Ground-state phase diagram of the Ising model on the rectangular lattice

The infinite rectangular lattice consists of the integer points (x, y), with metric R² = x² + 2y². Each site has a spin σ = ±1, and H = Σ J σᵢσⱼ + Σ Y σᵢσⱼσₖσₗ, counting each pair once, with couplings labelled by symmetry class. Y acts on every image of the 4-site cluster (−1,0), (0,0), (1,0), (0,1) (2 per site).

class | R² | example | pairs per site
1 | 1 | (0,0) to (1,0) | 1
2 | 2 | (0,0) to (0,1) | 1
3 | 3 | (0,0) to (1,1) | 2

Bound the ground-state energy per site, E₀, for all real J₁, J₂, J₃ and Y.

With spatial averages C = ⟨σᵢσⱼ⟩ and U = ⟨σᵢσⱼσₖσₗ⟩, the energy per site is E = J₁C₁ + J₂C₂ + 2J₃C₃ + 2YU. An inequality that holds in every state of a small cluster can be averaged over all the cluster's symmetry images. That makes it a linear constraint on these moments in any configuration, periodic or not. Below, a, b, c, … are the values on a cluster's sites, in order, and brackets give the classes of their pairs.

On the right triangle a (0,0), b (1,0), c (0,1) [ab in class 1; ac in 2; bc in 3], ⟨(b+c−a)²⟩ = 3 − 2C₁ − 2C₂ + 2C₃ ≥ 1, as the sum is odd, so L₁ = 1 − C₁ − C₂ + C₃ ≥ 0.
On the sites of L₁, (a−b+c)² ≥ 1 gives L₂ = 1 − C₁ + C₂ − C₃ ≥ 0.
On the sites of L₁, (a+b−c)² ≥ 1 gives L₃ = 1 + C₁ − C₂ − C₃ ≥ 0.
On the sites of L₁, (a+b+c)² ≥ 1 gives L₄ = 1 + C₁ + C₂ + C₃ ≥ 0.
On the 4-site cluster a (−1,0), b (0,0), c (1,0), d (0,1), add these lines, whose means follow the arrows:
  −(ab + bc) → −2C₁
  −(ad + cd) → −2C₃
  2abcd → 2U
Over 2⁴ states the least sum is −2, so L₅ = 1 − C₁ − C₃ + U ≥ 0.
On the sites of L₅, add:
  −(ab + bc) → −2C₁
  ad + cd → 2C₃
  −2abcd → −2U
Over 2⁴ states the least sum is −2, so L₆ = 1 − C₁ + C₃ − U ≥ 0.
On the sites of L₅, add:
  ab + bc → 2C₁
  −(ad + cd) → −2C₃
  −2abcd → −2U
Over 2⁴ states the least sum is −2, so L₇ = 1 + C₁ − C₃ − U ≥ 0.
On the sites of L₅, add:
  ab + bc → 2C₁
  ad + cd → 2C₃
  2abcd → 2U
Over 2⁴ states the least sum is −2, so L₈ = 1 + C₁ + C₃ + U ≥ 0.

These enclose a polytope with 6 vertices. As E is linear, its least value at a vertex bounds E₀ from below.

vertex | k with Lₖ = 0 | C₁ | C₂ | C₃ | U | E
I | 1, 2, 3, 5, 6, 7 | 1 | 1 | 1 | 1 | J₁ + J₂ + 2J₃ + 2Y
II | 1, 2, 4, 5, 6, 8 | 1 | −1 | −1 | −1 | J₁ − J₂ − 2J₃ − 2Y
III | 1, 3, 4, 6, 7, 8 | −1 | 1 | −1 | 1 | J₂ + 2Y − J₁ − 2J₃
IV | 2, 3, 4, 5, 7, 8 | −1 | −1 | 1 | −1 | 2J₃ − J₁ − J₂ − 2Y
V | 1, 3, 5, 8 | 0 | 1 | 0 | −1 | J₂ − 2Y
VI | 2, 4, 6, 7 | 0 | −1 | 0 | 1 | 2Y − J₂

Periodic structures realize these:
I: σ = +1 everywhere.
II: σ = −1 only where y ≡ 0 mod 2 (2-site cell).
III: σ = −1 only where x ≡ 0 mod 2 (2-site cell).
IV: σ = −1 only where x + y ≡ 0 mod 2 (2-site cell).
V: σ = −1 only where x ≡ 0, 1 mod 4 (4-site cell).
VI: σ = −1 only where x + 2y ≡ 0, 1 mod 4 (4-site cell).

As all 6 are realized, the bound is always exact. A realized vertex is a ground state wherever no adjacent vertex (in brackets) is lower, for example:
IV: J₁ + J₂ + 2Y ≥ 0 (I), J₁ ≥ 2J₃ (II), J₂ + 2Y ≥ 2J₃ (III), J₁ + 2J₂ ≥ 2J₃ (V), J₁ + 4Y ≥ 2J₃ (VI).
V: J₁ + 2J₃ + 4Y ≥ 0 (I), J₁ ≥ 2J₂ + 2J₃ (II), 4Y ≥ J₁ + 2J₃ (III), 2J₃ ≥ J₁ + 2J₂ (IV).
VI: J₁ + 2J₂ + 2J₃ ≥ 0 (I), J₁ ≥ 2J₃ + 4Y (II), 2J₂ ≥ J₁ + 2J₃ (III), 2J₃ ≥ J₁ + 4Y (IV).

The last table starts from the box in which each moment has its own range, and admits the Lₖ by cluster size. It counts the region's vertices and those that a structure realizes. The searches whose results were kept took 0.7 s.

inequalities | vertices | realized | relative volume
none | 16 | 4 | 6.00
up to 3 sites | 8 | 4 | 2.00
up to 4 sites | 6 | 6 | 1.00